Eight bosons on Haldane's sphere at 2l = 6 with V₀ and V₂ repulsion

N = 8 bosons share the 7 orbitals of one Landau level on a sphere, a finite shell with l = 3. That is the value 2l = N − 2 of the Moore–Read ν = 1 state. With n_m the number of pairs of angular momentum 2l − m (m even), and Haldane's pseudopotentials V_m as coefficients,
H = n₀ + 0.5 n₂.
Bound the ground-state energy E.

Bounds are rounded outwards (lower ones down, upper ones up), and the certificate's constant down. Gaps come from the printed numbers.

The 4 numbers n_m ≥ 0 sum to 28. Spread evenly over the pair states they give 17.50, the mean energy of all 3,003 states. The occupations 4000004 of the L_z orbitals give E ≤ 12.97. An unrestricted condensate (40 ms) gives E ≤ 14.85. The best vector in 151 occupation states (10 ms) gives E ≤ 12.27. Gaps to the best upper bound are given as shares of the 5.23 gained below that mean.

Minimizing ⟨H⟩ over mean n_m, under conditions that every state obeys, bounds E from below. The rank-k density multipole has the square G_k = 8 + 2 Σ R_k(m) n_m ≥ 0, where the 6j symbol in R_k(m) = 7(−1)^m{3 3 6−m; 3 3 k} makes it a polynomial in x = (6 − m)(7 − m)/24 − 1: R₁ = x, R₂ = (24 x² + x − 8)/15.
With G₁ alone, the minimum 11.33 has n₀ = 34/3 and n₄ = 50/3, where R₁ ≈ 0.750, −0.750 and G₁ = 0. Dually, with rounded multipliers, every V_m ≥ 0.4999 + 0.6667 R₁, and Σ R_k n_m ≥ −4, so E ≥ 28·0.4999 − 4·0.6667 ≥ 11.33.
With G₁, …, G₄ alone, the minimum 11.73 has n₀ = 176/15, n₄ = 208/15 and n₆ = 2.4, where R₄ ≈ 0.045, −0.500, 1.000 and G₁ = G₄ = 0. Dually, again with rounded multipliers, every V_m ≥ 0.5237 + 0.6286 R₁ + 0.1048 R₄, so E ≥ 28·0.5237 − 4·0.7334 ≥ 11.73.
Each row gives the bound, and the multipole that its minimum violates most, both from unrounded n_m.
conditions | E ≥ | gap | worst multipole | time
G_k, k ≤ 1 | 11.33 | 18% | G₄ = −7.6 | <1 ms
G_k, k ≤ 2 | 11.33 | 18% | G₄ = −7.6 | <1 ms
G_k, k ≤ 3 | 11.33 | 18% | G₄ = −7.6 | <1 ms
G_k, k ≤ 4 | 11.73 | 10% | all ≥ 0 | <1 ms

A rounded certificate for the full linear program subtracts
0.314 G₁ + 0.052 G₄
from H, leaving the constant −2.9280 and pair energies ≥ 0.5230. So E ≥ 28·0.5230 − 2.9280 ≥ 11.71. The best trial state's excess of 0.56 over that sits, by unrounded values, in G₄ (85%) and n₂ (12%), with the other 3% in smaller terms. The unrounded certificate, which isn't printed, proves the stronger 11.73.

In all, 11.73 ≤ E ≤ 12.27, with the lower bound from the unrounded certificate.

The mean n_m at each optimum, and the structure factor from all the unrounded n_m (uncertified):
m | x | spread evenly | linear program | best trial
0 | 0.75 | 13.00 | 11.73 | 11.18
2 | −0.17 | 9.00 | 0 | 2.16
4 | −0.75 | 5.00 | 13.87 | 10.51
6 | −1.00 | 1.00 | 2.40 | 4.14
G_k/8 for k = 1, …, 6, linear program: 0, 3.92, 1.47, 0, 1.87, 3.05.
Best trial: 0.00, 3.76, 0.96, 1.11, 1.22, 3.16.

With the same H and other fluxes:
2l | E ≥ | E ≤
4 | 15.77 | 15.78
5 | 13.00 | 13.40
6 | 11.73 | 12.27
7 | 10.00 | 10.45
The cusp E(5) + E(7) − 2E(6) lies between −1.54 and 0.39, which leaves its sign open.